Keeping one direction of a positive remainder for a linear rotor in an axial field

(a) A linear rotor has H = L² + V with V = cos θ + cos²θ, in units of its rotational constant. E₀ is its lowest energy with L_z = 2. Compare V with a solvable potential, then improve that bound by the Cauchy–Schwarz inequality.
(b) As in (a), with V = cos θ + 2 cos²θ.
(c) As in (a), with V = cos θ + 16 cos²θ.

Bounds are rounded outwards (lower ones down, upper ones up). Percentages come from the rounded numbers as printed.

(a) Writing ψ = f(θ) sin²θ e^(2iϕ) turns H into −∇² + V on f, where ∇²f = f″ + 5f′ cot θ, with weight sin⁵θ, and V gains the constant 6. With c = cos θ ∈ [−1, 1] and the constant 6 included, V = c² + c + 6.

Without V, H₀ has the levels n(n + 5), with φ = 1 at energy e₀ = 0 and a gap Δ = 6 above it. The remainder P = V − 23/4 is nonnegative,
  V − 23/4 = c² + c + 1/4 = (c + 1/2)² ≥ 0
and dropping it gives E₀ ≥ 23/4.

Keep instead P ≥ |Pφ⟩⟨Pφ|/⟨P⟩ and H₀ ≥ e₀ + Δ(1 − |φ⟩⟨φ|). Their sum exceeds e₀ by at least the lower eigenvalue δ of a 2 × 2 matrix on the span of φ and Pφ, with trace Δ + ⟨P²⟩/⟨P⟩ and determinant Δ⟨P⟩. Averaging over the normalized measure, ⟨cⁿ⁺²⟩/⟨cⁿ⟩ = (n + 1)/(n + 7) and odd moments vanish, so ⟨c²⟩ = 1/7 and ⟨c⁴⟩ = 1/21. Then
  ⟨P⟩ = ⟨c² + c + 1/4⟩ = 1/7 + 1/4 = 11/28
  ⟨P²⟩ = ⟨c⁴ + 2c³ + 3c²/2 + c/2 + 1/16⟩ = 1/21 + 3/14 + 1/16 = 109/336
  trace = 6 + (109/336)/(11/28) = 901/132 and determinant = 33/14
so E₀ ≥ 23/4 + δ = 23/4 + 901/264 − √((901/264)² − 33/14) > 6.1148. From above, φ itself gives E₀ ≤ 23/4 + 11/28 = 43/7 < 6.1429.

Take f = 1 − c/6 − c²/12, so that f′ = (c/6 + 1/6) sin θ. With ⟨c⁶⟩ = 5/231 as well,
  norm = ⟨c⁴/144 + c³/36 − 5c²/36 − c/3 + 1⟩ = 1/3024 − 5/252 + 1 = 2965/3024
  kinetic = ⟨−c⁴/36 − c³/18 + c/18 + 1/36⟩ = −1/756 + 1/36 = 5/189
  potential = ⟨c⁶/144 + 5c⁵/144 − 5c⁴/72 − 11c³/36 − c²/6 − c + 6⟩ = 5/33264 − 5/1512 − 1/42 + 6 = 66229/11088
and E₀ ≤ (5/189 + 66229/11088)/(2965/3024) < 6.1189.

So 6.1148 ≤ E₀ ≤ 6.1189, a gap of 0.064% of the height above the bottom of the well (6.37). Numerically (uncertified) E₀ ≈ 6.11852. On the same scale the lower bounds 5.7500 and 6.1148 miss it by 5.8% and 0.058%, and the upper bounds 6.1429 and 6.1189 by 0.38% and 0.0060%. The projection recovers 99% of what dropping P lost.

(b) With c = cos θ ∈ [−1, 1] and the constant 6 included, V = 2c² + c + 6.

Without V, H₀ has the levels n(n + 5), with φ = 1 at energy e₀ = 0 and a gap Δ = 6 above it. The remainder P = V − 47/8 is nonnegative,
  V − 47/8 = 2c² + c + 1/8 = 2(c + 1/4)² ≥ 0
and dropping it gives E₀ ≥ 47/8.

Averaging over the normalized measure, ⟨cⁿ⁺²⟩/⟨cⁿ⟩ = (n + 1)/(n + 7) and odd moments vanish, so ⟨c²⟩ = 1/7 and ⟨c⁴⟩ = 1/21. Then
  ⟨P⟩ = ⟨2c² + c + 1/8⟩ = 2/7 + 1/8 = 23/56
  ⟨P²⟩ = ⟨4c⁴ + 4c³ + 3c²/2 + c/4 + 1/64⟩ = 4/21 + 3/14 + 1/64 = 565/1344
  trace = 6 + (565/1344)/(23/56) = 3877/552 and determinant = 69/28
so E₀ ≥ 47/8 + δ = 47/8 + 3877/1104 − √((3877/1104)² − 69/28) > 6.2453. From above, φ itself gives E₀ ≤ 47/8 + 23/56 = 44/7 < 6.2858.

Take f = 1 − c/6 − c²/6, so that f′ = (c/3 + 1/6) sin θ. With ⟨c⁶⟩ = 5/231 as well,
  norm = ⟨c⁴/36 + c³/18 − 11c²/36 − c/3 + 1⟩ = 1/756 − 11/252 + 1 = 181/189
  kinetic = ⟨−c⁴/9 − c³/9 + c²/12 + c/9 + 1/36⟩ = −1/189 + 1/84 + 1/36 = 13/378
  potential = ⟨c⁶/18 + 5c⁵/36 − 7c⁴/18 − 23c³/36 − c²/6 − c + 6⟩ = 5/4158 − 1/54 − 1/42 + 6 = 2753/462
and E₀ ≤ (13/378 + 2753/462)/(181/189) = 12460/1991 < 6.2582.

So 6.2453 ≤ E₀ ≤ 6.2582, a gap of 0.20% of the height above the bottom of the well (6.38). Numerically (uncertified) E₀ ≈ 6.25701. On the same scale the lower bounds 5.8750 and 6.2453 miss it by 6.0% and 0.18%, and the upper bounds 6.2858 and 6.2582 by 0.45% and 0.019%. The projection recovers 97% of what dropping P lost.

(c) With c = cos θ ∈ [−1, 1] and the constant 6 included, V = 16c² + c + 6.

Without V, H₀ has the levels n(n + 5), with φ = 1 at energy e₀ = 0 and a gap Δ = 6 above it. The remainder P = V − 47/8 is nonnegative,
  V − 47/8 = 16c² + c + 1/8 = 16(c + 1/32)² + 7/64 ≥ 0
and dropping it gives E₀ ≥ 47/8.

Averaging over the normalized measure, ⟨cⁿ⁺²⟩/⟨cⁿ⟩ = (n + 1)/(n + 7) and odd moments vanish, so ⟨c²⟩ = 1/7 and ⟨c⁴⟩ = 1/21. Then
  ⟨P⟩ = ⟨16c² + c + 1/8⟩ = 16/7 + 1/8 = 135/56
  ⟨P²⟩ = ⟨256c⁴ + 32c³ + 5c² + c/4 + 1/64⟩ = 256/21 + 5/7 + 1/64 = 17365/1344
  trace = 6 + (17365/1344)/(135/56) = 7361/648 and determinant = 405/28
so E₀ ≥ 47/8 + δ = 47/8 + 7361/1296 − √((7361/1296)² − 405/28) > 7.33. From above, φ itself gives E₀ ≤ 47/8 + 135/56 = 58/7 < 8.29.

Take f = 1 − c², so that f′ = 2c sin θ. With ⟨c⁶⟩ = 5/231 as well,
  norm = ⟨c⁴ − 2c² + 1⟩ = 1/21 − 2/7 + 1 = 16/21
  kinetic = ⟨−4c⁴ + 4c²⟩ = −4/21 + 4/7 = 8/21
  potential = ⟨16c⁶ + c⁵ − 26c⁴ − 2c³ + 4c² + c + 6⟩ = 80/231 − 26/21 + 4/7 + 6 = 1312/231
and E₀ ≤ (8/21 + 1312/231)/(16/21) = 175/22 < 7.96.

So 7.33 ≤ E₀ ≤ 7.96, a gap of 8.0% of the height above the bottom of the well (7.91). Numerically (uncertified) E₀ ≈ 7.893. On the same scale the lower bounds 5.87 and 7.33 miss it by 26% and 7.1%, and the upper bounds 8.29 and 7.96 by 5.0% and 0.85%. The projection recovers 72% of what dropping P lost.